The 4pπ level of BeLi⁶⁺ at R = 2.5 bohr

An electron in ℝ³ has H = −½Δ − 4/r_A − 3/r_B in atomic units, with A and B fixed 2.5 apart. In ξ = (r_A+r_B)/2.5 and η = (r_B−r_A)/2.5, 4pπ has axial angular momentum m = 1, 2 nodes in ξ and no node in η. We enclose the 4pπ eigenvalue E.

Bounds are rounded outwards (lower ones down, upper ones up). Gaps and percentages come from the printed numbers, unless stated otherwise.

At R = 0 the level is the 4p state of charge 7, at −49/32. At large R, 4pπ becomes A's n = 4 parabolic state with n₁ = 2, n₂ = 0, at −1/2.

With E = −(8/25)p², 2r_Ar_B(H−E) splits into
X = −∂(ξ²−1)∂ + 1/(ξ²−1) + p²(ξ²−1) − 17.5ξ on ξ > 1 and Y = −∂(1−η²)∂ + 1/(1−η²) + p²(1−η²) − 2.5η on |η| < 1.
Let α be X's third eigenvalue, and β Y's lowest. Both grow with p, and they cancel at the p of 4pπ. So any p and λ with α ≥ λ ≥ −β prove E ≥ −(8/25)p², and the reverse inequalities prove the reverse.

For a lower bound take p = 1.84 and λ = −4.1, and put ν = 17.5/2p = 875/184 and x = 3.68(ξ−1). Expand in Laguerre functions, f = √x e^(−x/2) Σ cₖLₖ⁽¹⁾(x), whose squared norms go as the binomials C(k+1,1). X is the diagonal 7.36(k+1) − ν(ν−1) − 17.5, plus D†D with D = x d/dx + x/2 − 691/184, minus 1.84/(x+7.36). D†D is a sum of squares that link neighbouring k. The last term is −1/4 plus more squares, since f²x/(x+7.36) is the minimum of (f−d)² + xd²/7.36 over a second series d with coefficients dₖ. Dropping the squares that reach k ≥ 4 can only lower X + 4.1. It leaves a diagonal tail ≥ 5.29 and this form, exact in the proof and rounded here:
−24.15c₀² − 33.58c₁² − 28.29c₂² − 8.275c₃² + (3.255c₀ + 2c₁)² + 2(2.255c₁ + 3c₂)² + 3(1.255c₂ + 4c₃)² + 0.25(c₀ − d₀)² + 0.5(c₁ − d₁)² + 0.75(c₂ − d₂)² + (c₃ − d₃)² + 0.06793(d₀ − d₁)² + 0.2038(d₁ − d₂)² + 0.4076(d₂ − d₃)².
Gaussian elimination, here and below on the exact form, gives the pivots 0.318 (d₀), −13.5 (c₀), 0.757 (d₁), −16.1 (c₁), 1.31 (d₂), 5.97 (c₂), 1.27 (d₃), 2.63 (c₃). Each negative one counts an eigenvalue under λ, and with 2 negative pivots, α ≥ −4.1.

On series Σ (2l+1)uₗPₗ⁽¹⁾(η) of associated Legendre functions, Y − 4.1 has the form Σ C(l+1,2)[(2l+1)(l²+l−6.6)uₗ² + 2.5(l+2)(uₗ−uₗ₊₁)² + 3.3856(l+2)(l+3)(uₗ−uₗ₊₂)²/(2l+3)]. Dropping the squares that reach l ≥ 5 leaves a tail ≥ 23.4 and this symmetric 4×4 band matrix:
l | diagonal | to l+1 | to l+2 | pivot
1 | 1.825 | −7.5 | −8.125 | 1.83
2 | 57.52 | −30 | −29.02 | 26.7
3 | 339.9 | −75 | – | 153
4 | 1310 | – | – | 1143
With no negative pivot, β ≥ 4.1 and E ≥ −(8/25)(1.84)² ≥ −1.084.

For an upper bound keep every square, but set the coefficients with k ≥ 4 or l ≥ 5 to zero, which can only raise α and β. At p = 1.83, λ = −4.25 and ν = 875/183, X + 4.25 gives
−24.26c₀² − 33.88c₁² − 28.86c₂² − 9.202c₃² + (3.281c₀ + 2c₁)² + 2(2.281c₁ + 3c₂)² + 3(1.281c₂ + 4c₃)² + 4(0.2814c₃)² + 0.25(c₀ − d₀)² + 0.5(c₁ − d₁)² + 0.75(c₂ − d₂)² + (c₃ − d₃)² + 0.06831(d₀ − d₁)² + 0.2049(d₁ − d₂)² + 0.4098(d₂ − d₃)² + 0.6831d₃²,
with pivots 0.318 (d₀), −13.4 (c₀), 0.759 (d₁), −16.1 (c₁), 1.31 (d₂), 5.85 (c₂), 1.95 (d₃), −0.334 (c₃), so α < −4.25. Y − 4.25 gives Σ C(l+1,2)[(2l+1)(l²+l−6.75)uₗ² + 2.5(l+2)(uₗ−uₗ₊₁)² + 3.3489(l+2)(l+3)(uₗ−uₗ₊₂)²/(2l+3)], which is about −5.5 at (u₁, u₂, u₃, u₄) = (22, 3, 1, 0). So β < 4.25 and E < −1.071.

Keeping N Laguerre and L Legendre terms, and tuning p, gives these bounds on E. The spreads are the distances between the two bounds on α, and on β, at the true p.
N | L | α spread | β spread | lower | upper | gap/(−E) | time
0 | 0 | – | – | −1.79 | none | – | 10 ms
4 | 2 | 0.009 | 3 | −1.22 | −1.06 | 15% | 10 ms
4 | 4 | 0.009 | 0.03 | −1.0756 | −1.0739 | 0.16% | 10 ms
5 | 6 | 0.0002 | 3×10⁻⁵ | −1.0742749 | −1.0742671 | 0.00073% | 8 ms
6 | 8 | 7×10⁻⁶ | 8×10⁻⁹ | −1.07427139 | −1.07427108 | 2.9×10⁻⁵% | 10 ms
8 | 8 | 5×10⁻⁸ | 8×10⁻⁹ | −1.0742712606 | −1.0742712579 | 2.5×10⁻⁷% | 10 ms
The first row, with no squares, solves 12p + 8.75/p − 76.5625/p² = 18.25. With long cuts but one whole group of squares omitted, the bound is −1.45 without D†D (35% too low), −1.21 without p²(1−η²) (13% too low), −1.167 without 2.5(1−η) (8.6% too low) and −1.0778 without the differences of the dₖ (0.33% too low).

Uncertified, the eigenfunctions of X and Y for 4pπ have ⟨ξ⟩ = 2.411, ⟨ξ²⟩ = 7.703, ⟨η⟩ = 0.311 and ⟨η²⟩ = 0.277. So ⟨1/r_A⟩ = (4/5)(2.411 + 0.311)/(7.703 − 0.277) = 0.293, ⟨1/r_B⟩ = (4/5)(2.411 − 0.311)/(7.703 − 0.277) = 0.226. Their unrounded values give ⟨−½Δ⟩ = 0.777 and, by the virial theorem, dE/dR = 0.12.

Changing the number of η nodes from 0, cuts that reach a gap of 0.01% before rounding give:
level | ξ, η nodes | p | N | L | E
4pπ | 2, 0 | 1.8 | 5 | 5 | [−1.0744, −1.0742]
5dπ | 2, 1 | 1.7 | 5 | 6 | [−0.91700, −0.91697]
6fπ | 2, 2 | 1.5 | 6 | 6 | [−0.71891, −0.71885]
7gπ | 2, 3 | 1.3 | 7 | 7 | [−0.52705, −0.52703]
8hπ | 2, 4 | 1.1 | 9 | 8 | [−0.39352, −0.39351]